Ground-state bootstrap of three planar rotors with ferromagnetic coupling

The angles φⱼ have period 2π, and nⱼ = −i ∂/∂φⱼ has no cut-off. H = n₁² + 2n₂² + n₃² + V, with
  V = 4 cos 2φ₁ − 6 cos(φ₁ − φ₃) + 4 cos 2φ₂ − 6 cos(φ₂ − φ₃) + 4 cos 2φ₃.
Bound the ground energy E₀ on both sides.

Bounds are rounded outwards (lower ones down, upper ones up). Gaps and growth factors come from the printed numbers.

The ground state is invariant under (φ₁, φ₂, φ₃) → (−φ₁, −φ₂, −φ₃) and (φ₁, φ₂, φ₃) → (φ₁ + π, φ₂ + π, φ₃ + π). For an angle θ, write i[H, θ] = 2κm with [θ, m] = i, and V′ = i[m, V]. The stationarity of m sin tθ is the recursion 2κt⟨m cos tθ m⟩ = ⟨V′ sin tθ⟩ − ½κt³⟨cos tθ⟩. For instance, at t = 1:
  θ = 2φ₁: κ = 4, m = 0.5n₁, V′ = −4 sin 2φ₁ + 3 sin(φ₁ − φ₃)
    ⟨m cos θ m⟩ = (−4 − 4⟨cos 2φ₁⟩ + 3⟨cos(φ₁ + φ₃)⟩ + 4⟨cos 4φ₁⟩ − 3⟨cos(3φ₁ − φ₃)⟩)/16
  θ = φ₁ − φ₃: κ = 2, m = 0.5n₁ − 0.5n₃, V′ = −4 sin 2φ₁ + 6 sin(φ₁ − φ₃) + 3 sin(φ₂ − φ₃) + 4 sin 2φ₃
    ⟨m cos θ m⟩ = 0.75 − ⟨cos(φ₁ + φ₃)⟩ − 0.25⟨cos(φ₁ − φ₃)⟩ + 0.375⟨cos(φ₁ − φ₂)⟩ + 0.5⟨cos(3φ₁ − φ₃)⟩ − 0.75⟨cos(2φ₁ − 2φ₃)⟩ − 0.375⟨cos(φ₁ + φ₂ − 2φ₃)⟩ + 0.5⟨cos(φ₁ − 3φ₃)⟩
  θ = 2φ₂: κ = 8, m = 0.5n₂, V′ = −4 sin 2φ₂ + 3 sin(φ₂ − φ₃)
    ⟨m cos θ m⟩ = (−4 − 8⟨cos 2φ₂⟩ + 3⟨cos(φ₂ + φ₃)⟩ + 4⟨cos 4φ₂⟩ − 3⟨cos(3φ₂ − φ₃)⟩)/32

For a real periodic F, H is the local energy ε = (H exp F)/exp F plus a positive form in the operators ∂ⱼ − ∂ⱼF. Take
  F = −0.6 cos 2φ₁ + 0.5 cos(φ₁ − φ₃) − 0.4 cos 2φ₂ + 0.4 cos(φ₂ − φ₃) − 0.6 cos 2φ₃
  ∂₁F = 1.2 sin 2φ₁ − 0.5 sin(φ₁ − φ₃)
  ∂₂F = 0.8 sin 2φ₂ − 0.4 sin(φ₂ − φ₃)
  ∂₃F = 0.5 sin(φ₁ − φ₃) + 0.4 sin(φ₂ − φ₃) + 1.2 sin 2φ₃
  ε = −2.57 + 1.6 cos 2φ₁ + 1.2 cos(φ₁ + φ₃) − 5 cos(φ₁ − φ₃) − 0.2 cos(φ₁ − φ₂) + 0.8 cos 2φ₂ + 1.12 cos(φ₂ + φ₃) − 4.8 cos(φ₂ − φ₃) + 1.6 cos 2φ₃ + 0.72 cos 4φ₁ − 0.6 cos(3φ₁ − φ₃) + 0.25 cos(2φ₁ − 2φ₃) + 0.2 cos(φ₁ + φ₂ − 2φ₃) − 0.6 cos(φ₁ − 3φ₃) + 0.64 cos 4φ₂ − 0.64 cos(3φ₂ − φ₃) + 0.24 cos(2φ₂ − 2φ₃) − 0.48 cos(φ₂ − 3φ₃) + 0.72 cos 4φ₃
A sum of squares proves ε ≥ −15, so E₀ ≥ −15.

At level L, an operator O combines products of up to L of V's exponentials, and of up to L − 1 with one nⱼ. Every state has ⟨O†O⟩ ≥ 0, and the ground state is stationary and has ⟨O†[H, O]⟩ ≥ 0 too. The least and greatest ⟨H⟩ that they allow bound E₀, by exactly checked semidefinite duals. The gap is from the lower bound to the best trial energy, relative to the zero-point energy, E₀ − min V ≈ 10.7.

L | operators | lower, from ⟨O†O⟩ alone | lower | upper | gap | seconds
1 | 14 | −14.20 | −14.05 | none | 0.071 | 0.1
2 | 86 | −13.312 | −13.2992 | −1.33 | 7.3×10⁻⁴ | 24

Trial states give E₀ ≤ −13.15 (a product state) and E₀ ≤ −13.2914 (all |nⱼ| ≤ 9). With constraints left out at level 2:

restriction | lower | distance from the best trial energy grows by
no exponential multiplies an nⱼ | −13.380 | ×11
⟨O†[H, O]⟩ ≥ 0 only at level 1, stationarity kept | −13.310 | ×2.4
no new operator uses φ₂ − φ₃ | −13.335 | ×5.6

The constraints bound other means too. The last two columns are uncertified.

mean of | certified at level 2, with ⟨H⟩ ≤ the trial energy | an optimum of ⟨O†O⟩ ≥ 0 at level 1 | product state
cos(φ₁ − φ₃) | [0.8608, 0.8635] | 0.86 | 0.85
cos(φ₂ − φ₃) | [0.8240, 0.8286] | 0.83 | 0.81
cos 2φ₁ | [−0.6978, −0.6943] | −0.71 | −0.71
cos 2φ₂ | [−0.5808, −0.5767] | −0.61 | −0.59

Second-order perturbation theory gives −20.00, which is provably too low. The harmonic approximation min V + ½Σω, with min V ≈ −24 and ω ≈ 5.90, 7.57, 9.79, gives −12.37, which is provably too high.